How much frustration a ferromagnet on a five-coordinated tetragonal net survives, J = (−1, J₂, −1)

Spins 1/2 sit on an infinite five-coordinated tetragonal net. Its 3D cell has four sites (A1 to A4), and A4(0,0,1) is A4 shifted by (0,0,1) cells. Each cell's ten bonds form three symmetry classes:
class 1, J₁ = −1: A1–A2, A1–A4, A2–A3, A3–A4(0,0,1) (making chains)
class 2, J₂ > 0: A1–A3(0,1,0), A2–A4(1,0,0) (making dimers)
class 3, J₃ = −1: A1–A2(−1,0,1), A1–A4(0,1,0), A2–A3(0,1,1), A3–A4(1,0,1) (making chains)
H = Σ J Sᵢ·Sⱼ counts each bond once, with ħ = 1. Bound J₂*, the largest J₂ at which the fully polarized state is a ground state.

Bounds, including the single magnon's threshold, are rounded outwards (lower ones down, upper ones up), and a tiny safety margin can shift even round values. Gaps and percentages come from the printed bounds, but the figure after “at least” is the exact difference, rounded down.

Let p₁, p₂, p₃ average the singlet projector Π = 1/4 − S·S by class. A cell's energy exceeds the polarized state's by 4p₁ − 2J₂p₂ + 4p₃. Three spins obey aΠ₁₂ + bΠ₂₃ ≥ Π₁₃/(1/a + 1/b) for a, b > 0, like conductances in series. The path A1–A4(0,1,0)–A1(0,1,0)–A2(0,1,0)–A3(0,1,0) spans a class-2 bond. Sharing each ferromagnetic coupling among that path's symmetry copies gives 2/3 to each of its three class-1 bonds and 2 to its one class-3 bond. So J₂* ≥ 1/(3 × 3/2 + 1/2) = 1/5.

To test a magnon, tilt the spins by small angles proportional to u = 4, −1, −4, 5 on A1, A2, A3, A4, changing sign with each step along the third axis. A bond's Π is then proportional to (Δu)², and by class Σ(Δu)² is 2 × 1² + 3² + 5² = 36, 6² + 8² = 100 and 2 × 1² + 3² + 5² = 36. So J₂* ≤ (36 + 36)/100 = 18/25 = 0.72.

Each of these optimized states lies below the polarized one for J₂ over its entry, by interval arithmetic.
state | J₂* ≤
one magnon, with Bloch phases (70°, −71°, 141°) per cell | 0.461
20 unentangled spins, repeated by (1,1,0) (1,0,−3) (1,−1,−1), with p₂ = 0.50 | 0.462
one 16-site and one 4-site cluster, repeated by (1,1,0) (1,0,−3) (1,−1,−1), with p₂ = 0.59 | 0.426
one 16-site and one 4-site cluster joined by five 4-site gates, repeated by (1,1,0) (1,0,−3) (1,−1,−1), with p₂ = 0.59 | 0.421
A search for compact bound states of two, three or four magnons found none that beats one magnon.

Spread the coefficients of 4p₁ − 2J₂p₂ + 4p₃ over a cluster to make an operator W, perhaps with added terms whose weights cancel over equivalent places. If W ≥ 0, then summing its symmetry copies shows that no state lies below the polarized one, so J₂* ≥ J₂. Here are six of 50 clusters tried with tuned weights, each the best trade-off of bound and simplicity in its size range, except V, picked as a weaker contrast:
I, a pentagon with one of its 15 neighbours: A1, A2, A3, A1(0,−1,0), A4, A2(0,−1,0)
II, a class-2 bond with four of its eight neighbours and two further sites: A1, A3(0,1,0), A2(0,0,−1), A4(0,1,0), A4, A2(0,1,0), A1(0,1,0), A3(0,0,−1)
III, a class-2 bond with six of its eight neighbours and two further sites: A1, A3(0,1,0), A2, A4(0,1,1), A2(0,0,−1), A4(0,1,0), A4, A2(0,1,0), A1(0,1,0), A3(0,0,−1)
IV, a hexagon with six of its 18 neighbours: A1, A4, A2(−1,0,0), A3(−1,0,0), A4(0,0,1), A2(−1,0,1), A1(0,−1,0), A3(−1,1,1), A3, A1(−1,0,1), A2, A4(−1,0,1)
V, A1 with its five neighbours and seven further sites: A1, A3(0,1,0), A2, A4, A4(0,1,0), A2(−1,0,1), A2(0,0,−1), A3(0,0,−1), A4(0,0,1), A3, A4(1,0,0), A1(0,−1,0), A1(1,0,−1)
VI, a hexagon with eight of its 18 neighbours: A1, A4, A2(−1,0,0), A3(−1,0,0), A4(0,0,1), A2(−1,0,1), A1(0,−1,0), A3(−1,1,1), A3, A1(−1,0,1), A2, A4(−1,0,1), A1(0,0,−1), A3(−1,0,−1)
The table has the best J₂ at which a search by Newton's method certified each, to 0.001, with the number of free weights in brackets.
cluster | sites | equal weights | tuned weights | added pair terms | added four-site terms | gap relative to 0.421 | seconds
I | 6 | 0.153 | 0.199 (3) | 0.199 (4) | none free | 53% | 0.2
II | 8 | 0.199 | 0.199 (2) | 0.199 (3) | none free | 53% | 0.3
III | 10 | 0.153 | 0.199 (3) | 0.241 (7) | 0.241 (10) | 43% | 1
IV | 12 | 0.140 | 0.221 (6) | 0.239 (12) | not run | 43% | 4
V | 13 | 0.163 | 0.199 (13) | 0.222 (48) | not run | 47% | 41
VI | 14 | 0.138 | 0.221 (7) | 0.247 (16) | not run | 41% | 15

At J₂ = 0.22, number the sites of IV from 1 to 12 and share out these weights evenly:
Π, class 1, total 4: 0.63 over 1–2, 3–4; 1.4 over 1–11, 4–12; 0.56 over 5–9, 6–10; 1.41 over 9–11, 10–12
Π, class 2, total −0.44: 0.09 over 2–3; −0.24 over 5–6; −0.29 over 7–9, 8–10
Π, class 3, total 4: 2.04 over 1–6, 4–5; 1.96 over 2–7, 3–8
Interval Cholesky factorization proves W ≥ 0.00089 outside the polarized multiplet, where it vanishes, so J₂* ≥ 0.22. The table's 0.221 comes from a separate certificate at that J₂, with the weights tuned to seven decimals.

The best lower bound is the table's entry for VI with added pair terms, whose certificate isn't printed. So 0.247 ≤ J₂* ≤ 0.421. Cluster VI closes 21% of the distance from 0.2 to 0.421. The softest single magnon found would put the threshold at 0.461, which the state of one 16-site and one 4-site cluster joined by five 4-site gates proves too high by at least 0.039.